Exactly solvable pieces for the spin-3/2 Heisenberg model on a partly triangle-decorated prismatic pentagonal lattice, J = (−1, 1/2, 1/2, 1)

Spins 3/2 sit on the infinite prismatic pentagonal lattice with an extra site joined to both ends of each bond of one kind. Its 2D cell has four sites (A, B1, B2, C), and B2(−1,0) is B2 shifted by (−1,0) cells. Each cell's seven bonds form four symmetry classes:
class 1, J₁ = −1: B1–B2, B1–B2(−1,0) (original bonds, making chains)
class 2, J₂ = 1/2: A–B1, A–B2(0,−1) (original bonds, making three-site paths)
class 3, J₃ = 1/2: A–A(1,0) (original bonds, making chains)
class 4, J₄ = 1: A–C, A–C(1,0) (making chains)
H = Σ J Sᵢ·Sⱼ counts each bond once, with ħ = 1. Bound the ground-state energy per site, e.

Decimal bounds are rounded outwards (lower ones down, upper ones up). Gaps and percentages come from the printed numbers.

Let cₖ be the mean of ⟨S·S⟩ over class k. The classes have 1/2, 1/2, 1/4 and 1/2 bonds per site, so e = −(1/2)c₁ + (1/4)c₂ + (1/8)c₃ + (1/2)c₄. An operator inequality on a small piece, averaged over its symmetry copies, constrains c₁, c₂, c₃ and c₄ in any state. Minimizing e under such constraints gives a lower bound. A piece's sites are numbered as listed, and a sum of spins shares its letter with its quantum number.

Single bonds allow −15/4 ≤ c₁, c₂, c₃, c₄ ≤ 9/4, so e ≥ −141/32, with the optimum c = (9/4, −15/4, −15/4, −15/4).

Stars.
(a) On the three-arm star {A, C, A(1,0), C(1,0)}, K = S₂+S₃+S₄ and T = S₁+K give S₁·K = (1/2)T(T+1) − (1/2)K(K+1) − 15/8, with minimum −33/4 at (K, T) = (9/2, 3) (next −27/4 at (7/2, 2), then −21/4 at (5/2, 1)). Its bonds 1–3 (class 3) and 1–2, 1–4 (class 4) give c₃ + 2c₄ ≥ −33/4, which the last optimum's −45/4 violates.
(b) On the four-arm star {A, B1, C, B2(0,−1), C(1,0)}, K = S₂+S₃+S₄+S₅ and T = S₁+K give S₁·K = (1/2)T(T+1) − (1/2)K(K+1) − 15/8, with minimum −21/2 at (K, T) = (6, 9/2) (next −9 at (5, 7/2), then −15/2 at (4, 5/2)). Its bonds 1–2, 1–4 (class 2) and 1–3, 1–5 (class 4) give 2c₂ + 2c₄ ≥ −21/2, which the last optimum's −15 violates.
By c₁ ≤ 9/4, (a) and (b), e = (1/2)(−c₁) + (1/8)(c₃ + 2c₄) + (1/8)(2c₂ + 2c₄) ≥ −9/8 − 33/32 − 21/16 = −111/32, now at c = (9/4, −9/4, −9/4, −3).

Simplices.
(c) On the triangle {A, C, A(−1,0)}, T = S₁+S₂+S₃ gives S₁·S₂ + S₁·S₃ + S₂·S₃ = (1/2)T(T+1) − 45/8, with minimum −21/4 at T = 1/2 (next −15/4 at 3/2, then −5/4 at 5/2). Its bonds 1–3 (class 3) and 1–2, 2–3 (class 4) give c₃ + 2c₄ ≥ −21/4, which the last optimum's −33/4 violates.
By c₁ ≤ 9/4, (b) and (c), e = (1/2)(−c₁) + (1/8)(2c₂ + 2c₄) + (1/8)(c₃ + 2c₄) ≥ −9/8 − 21/16 − 21/32 = −99/32, now at c = (9/4, −3, −3/4, −9/4).

Pieces with weighted inner bonds.
(d) On the triangle {C, A, A(−1,0)}, K = S₂+S₃ and T = S₁+K give 2S₁·K + S₂·S₃ = T(T+1) − (1/2)K(K+1) − 15/2, with minimum −39/4 at (K, T) = (2, 1/2) and (3, 3/2) (next −31/4 at (1, 1/2), then −27/4 at (2, 3/2)). Its bonds 2–3 (class 3) and 1–2, 1–3 (class 4), counted with their weights, give c₃ + 4c₄ ≥ −39/4, which the last optimum's −39/4 just meets.
(e) On the 7-site piece {A, B1, B2(0,−1), C, A(−1,0), A(1,0), C(1,0)}, K = S₄+S₅, L = S₆+S₇, M = S₂+S₃+K+L and T = S₁+M give 4S₁·M + 3S₆·S₇ + 3S₄·S₅ = 2T(T+1) − 2M(M+1) + (3/2)L(L+1) + (3/2)K(K+1) − 30, with minimum −105/2 at (K, L, M, T) = (1, 1, 5, 7/2), (1, 2, 6, 9/2) and (2, 2, 7, 11/2) (next −99/2), up to swapping like groups of sites. Its bonds 1–2, 1–3 (class 2), 1–5, 1–6 (class 3) and 1–4, 1–7, 4–5, 6–7 (class 4), counted with their weights, give 8c₂ + 8c₃ + 14c₄ ≥ −105/2, which the last optimum's −123/2 violates.
By c₁ ≤ 9/4, (b), (d) and (e), e = (1/2)(−c₁) + (9/104)(2c₂ + 2c₄) + (5/104)(c₃ + 4c₄) + (1/104)(8c₂ + 8c₃ + 14c₄) ≥ −9/8 − 189/208 − 15/32 − 105/208 = −1251/416, now at c = (9/4, −69/26, 33/52, −135/52).

Trial states give upper bounds.
Put B1, B2 and C down and A up in every cell. Then 0 of 2, 2 of 2, 0 of 1 and 2 of 2 bonds are antiparallel, so c = (9/4, −9/4, 9/4, −9/4) and e ≤ −81/32 = −2.53125.
On each antiparallel bond, with i up and j down, now apply exp(−2iθ SˣᵢSʸⱼ), and write s = sin θ, u = cos θ. These gates commute, and a partner of spin S shortens a site's mean spin by u^(2S). Summing 2S over a site's partners gives m = 12 (A), 3 (B1, B2) and 6 (C). With g = uᵐ⁻¹, a gated bond's ⟨S·S⟩ is multiplied by gᵢgⱼ + s(gᵢ + gⱼ), and any other's by u^(2S) for each partner that its ends don't share:
  c₁ = (9/4)u⁶
  c₂ = −(9/4)u¹³ − (9/4)su² − (9/4)su¹¹
  c₃ = (9/4)u¹⁸
  c₄ = −(9/4)u¹⁶ − (9/4)su⁵ − (9/4)su¹¹
At s = 0.11, c ≈ (2.1693, −2.5548, 2.0165, −2.5128) and e ≤ −2.7276.

Each row keeps the pieces above it, except in the last column. Gaps run from the exact fractions above to the −2.7276 of the gated state, relative to its magnitude.
pieces added | inequalities kept for these pieces (the strongest for each left side) | e ≥ | gap | e ≥ from these and single bonds
single bonds | 8 | −4.4063 | 62% | −4.4063
stars | 19 | −3.4688 | 27% | −3.4688
simplices | 1 | −3.0938 | 13% | −3.6563
pieces with weighted inner bonds | 43 | −3.0073 | 10% | −3.1407
The last column also rests on:
  4c₂ + 2c₃ + 5c₄ ≥ −93/4, from weights 3 (4–5) and 2 (1–2, 1–3, 1–4, 1–5) on the 5-site piece {A, B1, B2(0,−1), C, A(−1,0)}
  for simplices, e = (1/2)(−c₁) + (1/4)c₂ + (1/4)c₄ + (1/8)(c₃ + 2c₄) ≥ −9/8 − 15/16 − 15/16 − 21/32 = −117/32
  for pieces with weighted inner bonds, e = (1/2)(−c₁) + (3/64)(−c₃) + (3/64)(c₃ + 4c₄) + (1/16)(4c₂ + 2c₃ + 5c₄) ≥ −9/8 − 27/256 − 117/256 − 93/64 = −201/64
Of the inequalities kept in all rows together, 57 aren't printed above, as no bound in the table needs them.

So −3.0073 ≤ e ≤ −2.7276. The gated state leaves slack 0.0807 in c₁ ≤ 9/4, 0.3648 in (b), 1.7153 in (d) and 13.0144 in (e). Multiplied by 1/2, 9/104, 5/104 and 1/104, that is 14%, 11%, 29% and 45% of the gap of 0.2797 (99% in all, owing to rounding). With e ≤ −2.7276, single bonds and the lettered inequalities force c₁ ≥ 1.690; c₂ ≤ −1.535; c₃ ≥ −1.294; −3.000 ≤ c₄ ≤ −1.114.

Varying J₄ alone also uses:
  2c₂ + c₃ ≥ −33/4, from equal weights on the three-arm star {A, B1, A(1,0), B2(0,−1)}
  8c₂ + 4c₃ + 7c₄ ≥ −153/4, from weights 4 (1–2, 1–3, 1–4, 1–5) and 3 (4–5) on the 5-site piece {A, B1, B2(0,−1), C, A(−1,0)}
The bound is then a broken line:
J₄ | optimal c | e ≥
0 to 7/16 | (9/4, −3, −9/4, −3/4) | −69/32 − (3/8)J₄
7/16 to 11/16 | (9/4, −3, 3/8, −9/4) | −117/64 − (9/8)J₄
11/16 to 3/2 | (9/4, −69/26, 33/52, −135/52) | −711/416 − (135/104)J₄
3/2 to 2 | (9/4, −9/4, 9/4, −3) | −45/32 − (3/2)J₄